Anticommuting sets for the cluster model in a field on an infinite decorated chain of three sites per cell

Each site has a spin ½ with Pauli matrices X, Y, Z, and a string is a product of these. H is the sum of h over all shifts of the site numbers by multiples of 3. Enclose the ground-state energy per cell, e₀, for
  (a) h = −Z₂X₄Z₅Z₆ − Z₁X₂Z₄ − Z₃Z₄X₆Z₉ − X₁ − X₂ − X₃
  (b) h = −Z₂X₄Z₅Z₆ − Z₁X₂Z₄ − 4Z₃Z₄X₆Z₉ − 2X₁ − X₂ − X₃
  (c) h = −2Z₂X₄Z₅Z₆ − 2Z₁X₂Z₄ − 3Z₃Z₄X₆Z₉ − 2X₁ − 2X₂ − 2X₃

Bounds are rounded outwards (lower ones down, upper ones up). Percentages come from the rounded numbers as printed.

(a) Giving each term its own lowest eigenvalue, e₀ ≥ −6. After averaging the state over shifts, a string and its shifts have the same mean. These terms anticommute:
  Z₂X₄Z₅Z₆ with X₂, X₅, X₆
  Z₁X₂Z₄ with X₁, X₄
  Z₃Z₄X₆Z₉ with X₃, X₄, X₉
A sum Σ aP of mutually anticommuting strings squares to Σ a², so it is at least −√(Σ a²). Splitting the terms into such groups,
  −X₁ − Z₁X₂Z₄ ≥ −√(1 + 1) = −√2
  −X₂ − Z₂X₄Z₅Z₆ ≥ −√(1 + 1) = −√2
  −X₃ − Z₃Z₄X₆Z₉ ≥ −√(1 + 1) = −√2
and e₀ ≥ −3√2 ≥ −4.2427.

For an upper bound, take these blocks side by side (unnormalized, with Z = 1 on ↑), repeated every six sites:
  2|↑↑↑⟩ + 2|↑↑↓⟩ + |↑↓↑⟩ + 2|↓↑↑⟩ + 2|↓↑↓⟩ + |↓↓↓⟩ on sites 2, 4 and 5, with ⟨X₂⟩ = ⟨X₅⟩ = ⟨X₂Z₄⟩ = ⟨Z₄X₅⟩ = 8/9, ⟨Z₂⟩ = ⟨Z₅⟩ = 0, ⟨X₄⟩ = ⟨Z₂X₄Z₅⟩ = 4/9, ⟨Z₄⟩ = 7/9
  5|↑↑↑⟩ + 5|↑↑↓⟩ + |↑↓↑⟩ + |↑↓↓⟩ + |↓↑↑⟩ + |↓↑↓⟩ on sites 6, 7 and 9, with ⟨X₆⟩ = ⟨X₇⟩ = 10/27, ⟨Z₆⟩ = ⟨Z₇⟩ = 25/27, ⟨X₉⟩ = 1, ⟨Z₉⟩ = ⟨X₆Z₉⟩ = ⟨X₇Z₉⟩ = 0, ⟨Z₆Z₇X₉⟩ = 23/27
A term's mean is the product of its parts' means in the blocks. The terms of h and of its shift by 3 give e₀ ≤ [−(4/9)·(25/27) − (25/27)·(8/9) − 10/27 − 8/9 − 1 − (8/9)·(25/27) − (23/27)·(25/27) − 4/9 − 8/9 − 10/27]/2 = −2482/729 ≤ −3.4046.

Hence −4.2427 ≤ e₀ ≤ −3.4046, a gap of 25% of the trial energy's depth below the spectrum's mean (at 0). A ring of 12 sites gives −3.805 (uncertified).

(b) Term by term, e₀ ≥ −10. Grouping the terms,
  −2X₁ − Z₁X₂Z₄ ≥ −√(4 + 1) = −√5
  −X₂ − Z₂X₄Z₅Z₆ ≥ −√(1 + 1) = −√2
  −X₃ − 4Z₃Z₄X₆Z₉ ≥ −√(1 + 16) = −√17
and e₀ ≥ −√2 − √5 − √17 ≥ −7.7734.

Putting a = ⟨P⟩ gives Σ⟨P⟩² ≤ 1 on any such set. These inequalities can be added with weights, even where the sets overlap. The weighted sets
  2 × {Z₁X₂Z₄, X₁}
  2 × {Z₂X₄Z₅Z₆, X₂}
  3 × {Z₃Z₄X₆Z₉, X₃}
  4 × {Z₃Z₄X₆Z₉, X₄}
add up to 2⟨Z₂X₄Z₅Z₆⟩² + 2⟨Z₁X₂Z₄⟩² + 7⟨Z₃Z₄X₆Z₉⟩² + 6⟨X₁⟩² + 2⟨X₂⟩² + 3⟨X₃⟩² ≤ 11. By Cauchy–Schwarz, with each squared coupling divided by its coefficient in that sum,
  ⟨h⟩² ≤ 11·(1/2 + 1/2 + 16/7 + 4/6 + 1/2 + 1/3) = 737/14,
so e₀ ≥ −7.2556.

For an upper bound, start from the uniform mixture with X₂ = Z₁X₂Z₄ = Z₃Z₄X₆Z₉ = 1, repeated every three sites. With c = cos θ and s = sin θ, U = exp(iθG/2) has U†PU = cP + i·sPG if P anticommutes with G. Apply U, with all its repeats, for
  G = Z₃Y₄X₆Z₉, c₁ = 24/25, s₁ = −7/25
Only products of the fixed strings have nonzero means in the starting state, so ⟨Z₂X₄Z₅Z₆⟩ = ⟨X₃⟩ = 0, ⟨Z₁X₂Z₄⟩ = c₁² = 576/625, ⟨Z₃Z₄X₆Z₉⟩ = c₁ = 24/25, ⟨X₁⟩ = −s₁ = 7/25, ⟨X₂⟩ = 1. This gives ⟨h⟩ = −576/625 − 4·(24/25) − 2·(7/25) − 1 = −6.3216.

Hence −7.2556 ≤ e₀ ≤ −6.3216, a gap of 15% of the trial energy's depth below the spectrum's mean (at 0). A ring of 12 sites gives −6.738.

(c) Term by term, e₀ ≥ −13. Grouping the terms,
  −2X₁ − 2Z₁X₂Z₄ ≥ −√(4 + 4) = −2√2
  −2X₂ − 2Z₂X₄Z₅Z₆ ≥ −√(4 + 4) = −2√2
  −2X₃ − 3Z₃Z₄X₆Z₉ ≥ −√(4 + 9) = −√13
and e₀ ≥ −4√2 − √13 ≥ −9.2625.

The weighted sets
  5 × {Z₁X₂Z₄, X₁}
  5 × {Z₂X₄Z₅Z₆, X₂}
  6 × {Z₃Z₄X₆Z₉, X₃}
  1 × {Z₃Z₄X₆Z₉, X₄}
add up to 5⟨Z₂X₄Z₅Z₆⟩² + 5⟨Z₁X₂Z₄⟩² + 7⟨Z₃Z₄X₆Z₉⟩² + 6⟨X₁⟩² + 5⟨X₂⟩² + 6⟨X₃⟩² ≤ 17. By Cauchy–Schwarz,
  ⟨h⟩² ≤ 17·(4/5 + 4/5 + 9/7 + 4/6 + 4/5 + 4/6) = 8959/105,
so e₀ ≥ −9.2371.

For an upper bound, start from the uniform mixture with X₂ = Z₁X₂Z₄ = Z₃Z₄X₆Z₉ = 1, repeated every three sites. Apply U, with all its repeats, for
  G = Z₃Y₄X₆Z₉, c₁ = 24/25, s₁ = −7/25
Then ⟨Z₂X₄Z₅Z₆⟩ = ⟨X₃⟩ = 0, ⟨Z₁X₂Z₄⟩ = c₁² = 576/625, ⟨Z₃Z₄X₆Z₉⟩ = c₁ = 24/25, ⟨X₁⟩ = −s₁ = 7/25, ⟨X₂⟩ = 1. This gives ⟨h⟩ = −2·(576/625) − 3·(24/25) − 2·(7/25) − 2 = −7.2832.

Hence −9.2371 ≤ e₀ ≤ −7.2832, a gap of 27% of the trial energy's depth below the spectrum's mean (at 0). A ring of 12 sites gives −8.385.